Casimir bounds for Cr₈ as an 8-site fragment of the face-centred cubic lattice

All 8 sites are Cr³⁺ (s = 3/2). H = Σ J Sᵢ·Sⱼ over 11 bonds (model values, cm⁻¹):
J = 4 on 1–3, 1–4, 2–4, 2–5, 3–4, 4–5, 4–7, 5–6, 5–7, 5–8, 6–8
Bound E₀, the lowest of its 65,536 energies, by splitting H into solvable pieces.

Bounds are rounded outwards (lower ones down, upper ones up). Gaps, the slack and its shares come from the printed numbers.

If H is a sum of pieces, E₀ is at least the sum of their lowest eigenvalues. S(A) sums the spins on the sites A, so S(A)² = Σ s(s+1) + 2Σ Sᵢ·Sⱼ. Two such spins of sizes a and b, coupled to c (written a ⊗ b → c), have S(A)·S(B) = [c(c+1) − a(a+1) − b(b+1)]/2. Images are under the 16 symmetries generated by (2 7), (6 8), (1 3) and (1 6)(3 8)(4 5).

Minimizing each bond, E₀ ≥ −11×4×(3/2)×(3/2 + 1) = −165. That would need S₄·S(1,2,3,5,7) = −5×3.75 = −18.75, below its minimum −12.75.

A star is a site with some of its neighbours. A linear program shares the couplings among stars:
  2 S₄·S(1,2,3,5,7) ≥ −2×(3/2)×(15/2 + 1) = −25.5; likewise S₅·S(2,4,6,7,8)
  2 S₄·S(1,2,3,7) ≥ −2×(3/2)×(6 + 1) = −21; likewise S₅·S(2,6,7,8)
  4 S₁·S₃ ≥ −4×(3/2)×(3/2 + 1) = −15; likewise S₆·S₈
Pairs in several pieces get their full J: 2×2 = 4 on 1–4, 2–4, 4–5 (and pairs equivalent by symmetry). So E₀ ≥ −2×25.5 − 2×21 − 2×15 = −123. No weights do better: ⟨Sᵢ·Sⱼ⟩ = −3.75 on 1–3, 6–8; −2.25 on 1–4, 3–4, 4–5, 5–6, 5–8; −3 on 2–4, 2–5, 4–7, 5–7 obeys all such inequalities at this energy. But it makes S(1,3,4)² = 11.25 + 2×(−3.75 − 2×2.25) = −5.25, below its minimum 0.75.

Adding triangles:
  2 S(1,3,4)² ≥ 2×(1/2)×(3/2) = 1.5; likewise S(5,6,8)²
  2 S₂·S(4,5) ≥ −2×(3/2)×(3 + 1) = −12; likewise S₇·S(4,5)
  S(2,4,5)² ≥ (1/2)×(3/2) = 0.75; likewise S(4,5,7)²
Pairs in several pieces get their full J: 2×2 = 4 on 2–4, 4–5 (and pairs equivalent by symmetry). Subtract the squares' s(s+1) terms, 18×3.75 = 67.5. So E₀ ≥ 2×1.5 − 2×12 + 2×0.75 − 67.5 = −87. Bicliques such as S(2,7)·S(4,5) gain nothing.

S(A)², S(B)² and S(A)·S(B) commute, so mixed pieces are solvable too, bonded or not:
  0.16 S(4,5)·S(1,2,3,6,7,8) + 0.14 S(4,5)² + 0.04 S(1,2,3,6,7,8)² is least at 3 ⊗ 6 → 3: 0.16×(−21) + 0.14×12 + 0.04×42 = 0
  −1.22 S(1,3,4)·S(5,6,8) + 0.53 S(1,3,4)² + 0.53 S(5,6,8)² is least at 1/2 ⊗ 1/2 → 1: −1.22×0.25 + 0.53×0.75 + 0.53×0.75 = 0.49
  −1.04 S(2,7)·S(1,3,6,8) − 1.2 S(2,7)² + 0.57 S(1,3,6,8)² is least at 3 ⊗ 2 → 5: −1.04×6 − 1.2×12 + 0.57×6 = −17.22
  2.47 S₄·S(1,2,3,5,7) + 0.53 S(1,2,3,5,7)² is least at 3/2 ⊗ 5/2 → 1: 2.47×(−5.25) + 0.53×8.75 = −8.33 [2 images]
  0.31 S₄·S(1,2,3,7) + 0.05 S(1,2,3,7)² is least at 3/2 ⊗ 4 → 5/2: 0.31×(−7.5) + 0.05×20 = −1.325 [2 images]
  −0.2 S(1,3)·S(2,7) + 0.28 S(1,3)² is least at 1 ⊗ 3 → 4: −0.2×3 + 0.28×2 = −0.04 [2 images]
Pairs in several pieces get their full J: 1.06 + 0.1 + 0.08 − 0.2 − 1.04 = 0 on 1–2; 1.14 + 2×1.06 + 0.56 + 0.1 + 0.08 = 4 on 1–3; 2.47 + 1.06 + 0.31 + 0.16 = 4 on 1–4, 2–4; 1.06 + 0.16 − 1.22 = 0 on 1–5; 1.14 + 0.08 − 1.22 = 0 on 1–6; 2×1.06 + 2×0.1 + 0.08 − 2.4 = 0 on 2–7; 2×2.47 + 0.28 − 1.22 = 4 on 4–5 (and pairs equivalent by symmetry). Subtract the squares' s(s+1) terms, 10.4×3.75 = 39. So E₀ ≥ 0.49 − 17.22 − 2×8.33 − 2×1.325 − 2×0.04 − 39 = −75.12.

Any state's mean energy bounds E₀ from above. A collinear state with 4, 5 down frustrates 1–3, 4–5, 6–8 and gives −8×9 + 3×9 = −45. In a coupled state Sᵢ acts as gᵢS(A) (projection theorem), with g = 1 at first. Joining A to B adds the energy K times the product S(A)·S(B), where K = Σ J gᵢgⱼ over the bonds between them:
  Align S(2,7) to 3: g = 1/2.
  S₁ with S₃, 3/2 ⊗ 3/2 → 1: product (2 − 3.75 − 3.75)/2 = −2.75, K = 4, energy −11; g scales by 1/2 and 1/2.
  S₆ with S₈, 3/2 ⊗ 3/2 → 1: product (2 − 3.75 − 3.75)/2 = −2.75, K = 4, energy −11; g scales by 1/2 and 1/2.
  S(2,7) with S(6,8), 3 ⊗ 1 → 4: product (20 − 12 − 2)/2 = 3, K = 0, energy 0; g scales by (12 + 3)/20 = 3/4 and 1/4.
  S(2,6,7,8) with S₅, 4 ⊗ 3/2 → 5/2: product (8.75 − 20 − 3.75)/2 = −7.5, K = 2×4×(3/8) + 2×4×(1/8) = 4, energy −30; g scales by (20 − 7.5)/8.75 = 10/7 and −3/7.
  S(1,3) with S(2,5,6,7,8), 1 ⊗ 5/2 → 7/2: product (15.75 − 2 − 8.75)/2 = 2.5, K = 0, energy 0; g scales by (2 + 2.5)/15.75 = 2/7 and 5/7.
  S(1,2,3,5,6,7,8) with S₄, 7/2 ⊗ 3/2 → 2: product (6 − 15.75 − 3.75)/2 = −6.75, K = 2×4×(1/7) + 2×4×(75/196) + 4×(−15/49) = 146/49, energy −1971/98.
So E₀ ≤ −2×11 − 30 − 1971/98 = −7067/98, with S = 2.

method | certified E₀ | relative gap to −73.651
11 bonds | ≥ −165.000 | 124%
+ 58 stars | ≥ −123.000 | 67%
+ 4 triangles | ≥ −87.000 | 18%
+ 1 biclique | ≥ −87.000 | 18%
9 pieces as above | ≥ −75.120 | 2.0%
best mixed pieces found (<0.1 s) | ≥ −75.097 | 2.0%
SDP, ⟨O†O⟩ ≥ 0 for O linear in the spins (8 moments, <0.1 s) | ≥ −90.001 | 22%
SDP, O quadratic (77 moments, 0.1 s) | ≥ −74.181 | 0.72%
collinear | ≤ −45.000 | 39%
coupled | ≤ −72.112 | 2.1%
matrix-product state (10 multiplets kept, S = 2, 1 s) | ≤ −73.651 | 0

Uncertified ⟨Sᵢ·Sⱼ⟩, averaged over images, in the matrix-product state (coupled state in brackets): −2.75 (−2.75) on 1–3, −1.05 (−0.95) on 1–4, −2.56 (−2.70) on 2–4, 1.54 (2.07) on 4–5. The last split's slack, −73.651 + 75.12 = 1.469, divides among its pieces by how far their means in that state (from unrounded correlations) exceed their minima:
piece | mean | minimum | share with images
−1.22 S(1,3,4)·S(5,6,8) + 0.53 S(1,3,4)² + 0.53 S(5,6,8)² | 1.004 | 0.49 | 35%
2.47 S₄·S(1,2,3,5,7) + 0.53 S(1,2,3,5,7)² | −8.15 | −8.33 | 25%
−1.04 S(2,7)·S(1,3,6,8) − 1.2 S(2,7)² + 0.57 S(1,3,6,8)² | −16.89 | −17.22 | 22%
−0.2 S(1,3)·S(2,7) + 0.28 S(1,3)² | 0.042 | −0.04 | 11%
0.31 S₄·S(1,2,3,7) + 0.05 S(1,2,3,7)² | −1.282 | −1.325 | 6%
0.16 S(4,5)·S(1,2,3,6,7,8) + 0.14 S(4,5)² + 0.04 S(1,2,3,6,7,8)² | 0.017 | 0 | 1%